Is there a gap in a qubit chain with the move 001 ↔ 100?

Each site of an infinite chain has the states |0⟩, |1⟩, and H = Σhᵢ, where hᵢ acts on 3 consecutive sites as 3P₁ + P₂, with orthogonal projectors on
P₁: 3|001⟩ + 2|100⟩
P₂: |111⟩
Bound Δ, the infimum of the positive spectrum over all finite defects and domain walls between zero-energy states.

All bounds are rounded outwards (lower ones down, upper ones up). The percentage width comes from the printed bounds, as does the percentage after “at least”, which is rounded down.

The moves conserve the count N(1). Up to period 3, the repeating patterns on which no term acts are 0, 01 and 011.

Upper bounds. H maps a finite defect in such patterns only to other shapes and positions of it, and any positive level among these is at least Δ (z is the Bloch phase per step, tried at ±1). A search of hundreds of defects for low levels gave this example:
- …000 1 000… only hops, in steps of 2. On it 13H = 39 + 18z + 18z⁻¹. At z = −1 this is 3/13.

On 4 sites, h₁+h₂ splits the strings on which it acts into connected classes:
0001 0100 (and 1 more with this spectrum): [[27,18], [18,12]]/13, eigenvalues 0, 3
0011 1001 1100: [[27,18,0], [18,39,18], [0,18,12]]/13, eigenvalues 0, 21/13, 57/13
0111 (and 1 more with this spectrum): 1
1111: 2

On 5 sites, h₁+h₂+h₃ has these classes:
00001 00100 10000 (and 3 more with this spectrum): [[27,18,0], [18,39,18], [0,18,12]]/13, eigenvalues 0, 21/13, 57/13
00010 01000: [[27,18], [18,12]]/13, eigenvalues 0, 3
00111 10011 11001 11100: [[40,18,0,0], [18,39,18,0], [0,18,39,18], [0,0,18,25]]/13, characteristic polynomial 169x⁴ − 1859x³ + 6619x² − 8421x + 2844, eigenvalues 0.522, 1.75, 3.58, 5.15
01110 (and 2 more with this spectrum): 1
01111 (and 1 more with this spectrum): 2
11111: 3

Lower bounds. Let εₘ be the least nonzero level of m consecutive terms with open ends. Terms more than 2 apart commute, so their products are ≥ 0, and ‖h‖ ≤ 3. Squaring the block and adding its translates, as Knabe did, then gives Δ ≥ (mεₘ − 2² × 3)/(m − 2), which no length below makes positive. More flexibly, a semidefinite program makes Σᵢⱼhᵢhⱼ/(m − |i − j|) − γΣhᵢ/m + Y⊗1 − 1⊗Y ≥ 0 on the block, where Y acts on the excited states of m − 1 terms, within each class of strings that they connect. Over all translates Y cancels and only distant products are missing, so H² ≥ γH and Δ ≥ γ.
m | largest matrix | εₘ ≥ | in the class of | unknowns in Y | γ | seconds
3 | 4 | 0.5219 | 00111 | 8 | fails (≈ −0.099) | 0.03
4 | 6 | 0.5219 | 000111 | 29 | 0.120 | 0.1
5 | 10 | 0.3628 | 0000111 | 89 | 0.161 | 0.2
6 | 15 | 0.3628 | 00000111 | 265 | 0.187 | 0.5
7 | 21 | 0.2947 | 000000111 | 764 | 0.199 | 1
8 | 35 | 0.2947 | 0000000111 | 2185 | 0.200 | 6
9 | 56 | 0.2605 | 00000000111 | 6227 | 0.204 | 67

What mattered at m = 7. Each version of that inequality is limited by a worst block state (uncertified), whose products at distance 0, 1, … add up to about the best γ, in units of its energy. With Y = 0 it has 24, 4, 36, 3, 24, 1, 8% of its energy on successive terms, whereas Y forces equal shares.
version | % of its energy in the leading parts of h | products by distance | γ
Y = 0 | P₁: 63, P₂: 37 | 2.256, −0.382, −2.241, 0.014, 0.016, 0.001, 0.0004 | none
no products beyond distance 2 | P₁: 65, P₂: 35 | 2.292, −0.242, −1.885 | 0.164
full | P₁: 72, P₂: 28 | 2.446, −0.246, −2.013, 0.002, 0.009, 0.0002, 0.0004 | 0.199

So 0.204 ≤ Δ ≤ 3/13, a width of 12% of the upper bound. The level ε₉ exceeds Δ by at least 12%.